Casimir bounds for Ni₉ as a triangle of triangles

All 9 sites are Ni²⁺ (s = 1). H = Σ J Sᵢ·Sⱼ over 12 bonds (model values, cm⁻¹):
J = 10 on 1–2, 1–3, 2–3, 4–5, 4–6, 5–6, 7–8, 7–9, 8–9
J = −8 on 1–9, 3–4, 6–7
Bound E₀, the lowest of its 19,683 energies, by splitting H into solvable pieces.

Bounds are rounded outwards (lower ones down, upper ones up). Gaps, the slack and its shares come from the printed numbers.

If H is a sum of pieces, E₀ is at least the sum of their lowest eigenvalues. S(A) sums the spins on the sites A, so S(A)² = Σ s(s+1) + 2Σ Sᵢ·Sⱼ. Two such spins of sizes a and b, coupled to c (written a ⊗ b → c), have S(A)·S(B) = [c(c+1) − a(a+1) − b(b+1)]/2. Images are under the 6 symmetries generated by (1 3)(4 9)(5 8)(6 7) and (1 4 7)(2 5 8)(3 6 9).

Minimizing each bond, E₀ ≥ −9×10×1×(1 + 1) − 3×8×1×1 = −204. That would need S₁·S(2,3) = −2×2 = −4, below its minimum −3.

A star is a site with some of its neighbours. A linear program shares the couplings among stars:
  5 S₁·S(2,3) ≥ −5×1×(2 + 1) = −15; likewise S₃·S(1,2), S₄·S(5,6), S₆·S(4,5), S₇·S(8,9) and S₉·S(7,8)
  5 S₂·S(1,3) ≥ −5×1×(2 + 1) = −15; likewise S₅·S(4,6) and S₈·S(7,9)
  −8 S₁·S₉ ≥ −8×1×1 = −8; likewise S₃·S₄ and S₆·S₇
Pairs in several pieces get their full J: 2×5 = 10 on 1–2, 1–3 (and pairs equivalent by symmetry). So E₀ ≥ −6×15 − 3×15 − 3×8 = −159. No weights do better: ⟨Sᵢ·Sⱼ⟩ = −1.5 on 1–2, 1–3, 2–3, 4–5, 4–6, 5–6, 7–8, 7–9, 8–9; 1 on 1–9, 3–4, 6–7 obeys all such inequalities at this energy. But it makes S(1,2,3)² = 6 + 2×(−3×1.5) = −3, below its minimum 0.

Adding triangles:
  5 S(1,2,3)² ≥ 0; likewise S(4,5,6)² and S(7,8,9)²
  −8 S₁·S₉ ≥ −8×1×1 = −8; likewise S₃·S₄ and S₆·S₇
Subtract the squares' s(s+1) terms, 45×2 = 90. So E₀ ≥ −3×8 − 90 = −114.

Any state's mean energy bounds E₀ from above. A collinear state with 2, 6, 7 down frustrates 1–3, 4–5, 8–9 and gives −6×10 − 3×8 + 3×10 = −54. In a coupled state Sᵢ acts as gᵢS(A) (projection theorem), with g = 1 at first. Joining A to B adds the energy K times the product S(A)·S(B), where K = Σ J gᵢgⱼ over the bonds between them:
  S₅ with S₆, 1 ⊗ 1 → 1: product (2 − 2 − 2)/2 = −1, K = 10, energy −10; g scales by 1/2 and 1/2.
  S₄ with S(5,6), 1 ⊗ 1 → 0: product (0 − 2 − 2)/2 = −2, K = 2×10×(1/2) = 10, energy −20.
  S₁ with S₃, 1 ⊗ 1 → 1: product (2 − 2 − 2)/2 = −1, K = 10, energy −10; g scales by 1/2 and 1/2.
  S(1,3) with S₂, 1 ⊗ 1 → 0: product (0 − 2 − 2)/2 = −2, K = 2×10×(1/2) = 10, energy −20.
  S₈ with S₉, 1 ⊗ 1 → 1: product (2 − 2 − 2)/2 = −1, K = 10, energy −10; g scales by 1/2 and 1/2.
  S₇ with S(8,9), 1 ⊗ 1 → 0: product (0 − 2 − 2)/2 = −2, K = 2×10×(1/2) = 10, energy −20.
So E₀ ≤ −3×10 − 3×20 = −90, with S = 0.

method | certified E₀ | relative gap to −99.568
12 bonds | ≥ −204.000 | 105%
+ 27 stars | ≥ −159.000 | 60%
+ 3 triangles | ≥ −114.000 | 14%
+ mixtures of S(A)², S(B)², S(A)·S(B) (0.1 s) | ≥ −114.000 | 14%
SDP, ⟨O†O⟩ ≥ 0 for O linear in the spins (8 moments, <0.1 s) | ≥ −138.001 | 39%
SDP, O quadratic (132 moments, 0.1 s) | ≥ −101.909 | 2.4%
collinear | ≤ −54.000 | 46%
coupled | ≤ −90.000 | 9.6%
diagonalization (blocks ≤ 750, 0.7 s) | −99.569 to −99.568 | 0

Uncertified ⟨Sᵢ·Sⱼ⟩, averaged over images, in the ground state (coupled state in brackets): −0.956 (−1.000) on 1–2, −0.865 (−1.000) on 1–3, 0.678 (0.000) on 1–9. The last split's slack, −99.568 + 114 = 14.432, divides among its pieces by how far their means in that state (from unrounded correlations) exceed their minima:
piece | mean | minimum | share with images
−8 S₁·S₉ | −5.43 | −8 | 53%
5 S(1,2,3)² | 2.24 | 0 | 47%

Diagonalization finds S = 0 for the ground state. It puts other total spins, led by 1, above −93.843, so at least 5.725 cm⁻¹ higher.